Bose–Hubbard model on the diamond lattice at fixed chemical potential: moment bootstrap

Each site of the infinite diamond lattice holds any number of bosons, n = b†b. A site has 4 neighbours.
H = −Σ_⟨ij⟩ (b_i†b_j + h.c.) + 5 Σ n_i(n_i − 1) − 3 Σ n_i.
Bound e, the lowest energy per site over all particle numbers.

Bounds and proved ranges are rounded outwards (lower ends down, upper ends up). Gaps come from the rounded bounds.

For a first lower bound, dropping (b_i − b_j)†(b_i − b_j) ≥ 0 from every bond leaves 5n(n − 1) − 7n on each site. For n = 0, 1, 2, … this convex function starts 0, −7, −4, 9, so e ≥ −7.

Trial states give the upper bounds −4.129 from a mean-field product with ⟨n⟩ = 1.02 and |⟨b⟩| = 0.86; −4.174 from a product of clusters of 4 sites.

The bootstrap works with the moments of a large periodic lattice's ground state, which stays a ground state when averaged over the space group, complex conjugation and the global phase. Let 1 be a neighbour of site 0, and average over the choices. Then
e = −3⟨n⟩ + 5⟨b†²b²⟩ − 4⟨b₀†b₁⟩.
Minimizing this under constraints that the ground state obeys gives a lower bound. For any operators O, the matrix ⟨O†O′⟩ is positive (positivity), and ⟨[H, O]⟩ = 0 (stationarity). As no O can lower the energy, the matrix G(O, O′) = ½⟨O†[H, O′] + O′†[H, O]⟩ is positive too (stability). For example,
G(b, b) = 3⟨n⟩ − 10⟨b†²b²⟩ + 4⟨b₀†b₁⟩
G(b†, b†) = −3 + 17⟨n⟩ + 10⟨b†²b²⟩ − 4⟨b₀†b₁⟩
G(n, n) = 4⟨b₀†b₁⟩
G(b², b²) = −4⟨b†²b²⟩ − 20⟨b†³b³⟩ + 8⟨b₀†²b₀b₁⟩
G(b†b², b†b²) = −7⟨b†²b²⟩ − 27⟨b†³b³⟩ − 10⟨b†⁴b⁴⟩ + 8⟨b₀†²b₀b₁⟩ + 4⟨b₀†³b₀²b₁⟩
G(b†², b†²) = 8 + 136⟨n⟩ + 124⟨b†²b²⟩ + 20⟨b†³b³⟩ − 16⟨b₀†b₁⟩ − 8⟨b₀†²b₀b₁⟩
G(b, b†b²) = −7⟨b†²b²⟩ − 10⟨b†³b³⟩ + 4⟨b₀†²b₀b₁⟩

The first rung is positivity for the operators 1, b₀², b₀³, and b, b† and n on site 0 and its 4 neighbours. Later rungs add stationarity and stability, which grow with the moments in use, and these groups of operators with their adjoints (not counting any that the first rung has):
hops (8 operators): b_i†b_j, n_j on bonds at site 0
far (24 operators): b within two steps
two-step (36 operators): b_i†b_k for two-step paths that contain site 0
cubics (42 operators): b_i, n_i b_i, n_i b_j, b_i†b_j² on the hops' bonds
pairs (17 operators): b_i², b_i b_j there
quartics (25 operators): b_i†²b_i², b_i†²b_i b_j, n_i n_j there
integers: ⟨O†(n₀ − m)(n₀ − m − 1)O′⟩ is positive, for m = 0…3 and O of degree 2 or less
Each dual certificate is checked in interval arithmetic. Its residual is controlled by a priori bounds ⟨b†ᵏbᵏ⟩ ≤ 1.7, 1.2, 0.75, 0.61, … for k = 1, 2, …, which follow from G(bᵏ, bᵏ) ≥ 0.

Each row keeps the earlier constraints. Where there was a choice, the first column shows the gap that each candidate would leave, and the best was taken. Gaps to −4.174 are relative to the size of the best trial state's hopping energy, which is 2.97.
gap if added | added | moments | largest matrix | e ≥ | gap | seconds (other candidates excluded)
– | first rung | 7 | 6 | −7.201 | 102% | 0.02
– | stationarity and stability | 11 | 6 | −7.201 | 102% | 0.03
hops 25%, far 102%, two-step 58%, cubics 27%, pairs 102%, quartics 81%, integers 95% | hops | 32 | 14 | −4.910 | 25% | 0.05
far 25%, two-step 20%, cubics 18%, pairs 20%, quartics 16%, integers 25% | quartics | 73 | 39 | −4.635 | 16% | 0.1
far 15%, two-step 12%, cubics 14%, pairs 15%, integers 15% | two-step | 129 | 75 | −4.525 | 12% | 0.3
far 12%, cubics 10%, pairs 11%, integers 11% | cubics | 193 | 75 | −4.471 | 10% | 0.5
far 8.5%, pairs 9.9%, integers 9.9% | far | 245 | 75 | −4.427 | 8.5% | 0.9
pairs 8.4%, integers 8.4% | integers | 251 | 75 | −4.423 | 8.4% | 1
– | pairs | 251 | 75 | −4.423 | 8.4% | 0.8
The last rung has 28 stationarity equations. Its gap is 17% without stability, 11% without hops, 11% without cubics, 11%* without quartics, 10% without two-step, 9.9% without far, 8.6% without stationarity and still 8.4% without integers or without pairs. An asterisk means that the solver stalled short of the optimum, and the entry is the best that was certified with those constraints or some of them.

Some optimal moments of the first and last rungs follow. They are uncertified, and quantities at an optimum use their unrounded values. Extremizing a moment on the last rung, with the energy held below the best trial state's, proves a range for it. A dash marks a first-rung moment that isn't in e.
moment | first rung | last rung | proved range
⟨n⟩ | 1.20 | 1.04 | 0.92 to 1.14
⟨b†²b²⟩ | 0.24 | 0.35 | 0.18 to 0.48
⟨b₀†b₁⟩ | 1.20 | 0.77 | 0.54 to 0.86
⟨n₀n₁⟩ | – | 1.03 | 0.79 to 1.25
⟨b†³b³⟩ | – | 0.039 | 0.008 to 0.063
At the last optimum, G(b, b†b²)² ≤ G(b, b) G(b†b², b†b²) reads 0.812² ≤ 2.65 × 0.957. The bounds leave open whether the density is exactly 1. Maximizing e under the same constraints, with no trial state, gives e ≤ −2.749. In all, −4.423 ≤ e ≤ −4.174. Fitted to the last rung's moments, the operator A ≈ b₀ + 1.74n₀b₀ − 0.45 Σ_j b_j + 0.03n₀ Σ_j b_j − 0.17 Σ_j n_j b_j has ⟨A†A⟩ = 0.0055 before rounding, against 1.0 for its first term alone, so its square is a nearly tight constraint.

With stationarity, stability, hops, quartics and two-step added, at other chemical potentials:
coefficient of Σ n | e ≥ | trial state's e | ⟨n⟩
2 | −0.57 | −0.42 | 0.24 to 0.61
−1/2 | −2.25 | −1.92 | 0.53 to 0.96
−11/2 | −7.41 | −7.04 | 1.01 to 1.46
−8 | −10.98 | −10.55 | 1.28 to 1.73